Random isotopes in a harmonic square–octagon lattice: the zero-point energy

Atoms of mass 1 on the infinite square–octagon lattice (the 4.8.8 tiling, whose squares are joined by link bonds) have one displacement x each. A site has 2 square bonds and 1 link bond. A bond costs ½K(x_i − x_j)², with K = 4 (square) and 1 (link), and each site has a tether 8x². Independently, with probability 1/2, each atom has its mass multiplied by 9.
Bound the quantum ground-state energy per atom, e, with ħ = 1.

Bounds and ranges, including those in percent, are rounded outwards (lower ends down, upper ends up). Gaps and other percentages come from the printed bounds.

Let ξ = 1 or 1/9 be the factor on an atom's inverse mass, so that ξ_k = ⟨ξᵏ⟩ = 5/9, 41/81, 365/729, 3281/6561. With D the force-constant matrix in mass-weighted coordinates, e = ½ tr √D per atom. This is 2.482922 to 2.482923 if every ξ = 1, and 0.827640 to 0.827641 if every ξ = 1/9. It is jointly concave in the ξ's and, as a trace norm, jointly convex in their square roots. By Jensen's inequality, the uniform crystal with ξ = 5/9 gives e ≤ 1.851, and that with ξ = 4/9 = ⟨√ξ⟩² gives e ≥ 1.655. The latter is also the energy of two pure domains, up to rounding.

At most μ₀ = 1 mode per atom can have ω > 0. The moments μ_k = tr Dᵏ per atom are sums over closed walks on the atoms. Staying has the weight 25/m, and stepping along a bond −K/m. Using one atom j times brings a factor ξ_j:
μ₁ = 25ξ₁ = 125/9
μ₂ = 625ξ₂ + 33ξ₁² = 26450/81
μ₃ = 15625ξ₃ + 2475ξ₁ξ₂ = 6210500/729
μ₄ = 390625ξ₄ + 82500ξ₁ξ₃ + 41763ξ₂² + 1152ξ₁²ξ₂ + 512ξ₁⁴ ≈ 229219.3

Now 2e sums ω over the modes, and μ_k sums ω²ᵏ. By Hölder's inequality, e ≤ ½√(μ₀μ₁) ≤ 1.8634 and e ≥ ½√(μ₁³/μ₂) ≥ 1.4321. Polynomials that are nonnegative for ω ≥ 0 and have no odd power beyond ω, summed over the modes, do better:
(ω − 2)²(ω − 5)²(ω² + 14ω + 59) = ω⁶ − 68ω⁴ + 2211ω² − 6860ω + 5900 ≥ 0, so 13720e ≤ 5900μ₀ + 2211μ₁ − 68μ₂ + μ₃, or e ≤ 1.6708.
ω(ω − 3)²(ω − 5)²(79ω³ + 1264ω² + 7201ω + 15360) = 79ω⁸ − 5597ω⁶ + 145549ω⁴ − 2066175ω² + 3456000ω ≥ 0, so 6912000e ≥ 2066175μ₁ − 145549μ₂ + 5597μ₃ − 79μ₄, or e ≥ 1.5541.

Such polynomials with n double roots need the moments up to μ_2n, and the best roots are Gauss nodes. The moments are exact, from an expansion in the fluctuations of ξ with the listed number of terms.
n | μ_2n/μ_(2n−1) | terms | e ≥ | e ≤ | gap/upper bound | seconds from n − 1 to n
2 | 26.9 | 217 | 1.564 | 1.669 | 6.3% | 0.002
3 | 28.0 | 931 | 1.6473 | 1.6577 | 0.63% | 0.004
4 | 28.8 | 3757 | 1.65460 | 1.65710 | 0.15% | 0.006
5 | 29.5 | 14307 | 1.65542 | 1.65684 | 0.086% | 0.02
6 | 30.0 | 53833 | 1.656473 | 1.656738 | 0.016% | 0.08
8 | 30.8 | 728750 | 1.656707 | 1.656731 | 0.0014% | 2
9 | 31.1 | 2636611 | 1.656723 | 1.656729 | 0.00036% | 9
In all, 1.656723 ≤ e ≤ 1.656729.

The random mixture lies 0.087% to 0.088% above two pure domains, so zero-point motion strictly favours demixing. At other probabilities, with n = 8:
probability | μ₁ | μ₂ | e ≥ | e ≤ | excess over domains
0.1 | 205/9 | 590.67 | 2.317917 | 2.317920 | 0.022% to 0.023%
0.25 | 175/9 | 39742/81 | 2.070187 | 2.070193 | 0.052% to 0.053%
0.75 | 25/3 | 4474/27 | 1.242508 | 1.242543 | 0.084% to 0.088%
0.9 | 5 | 15922/225 | 0.993681 | 0.993687 | 0.051% to 0.053%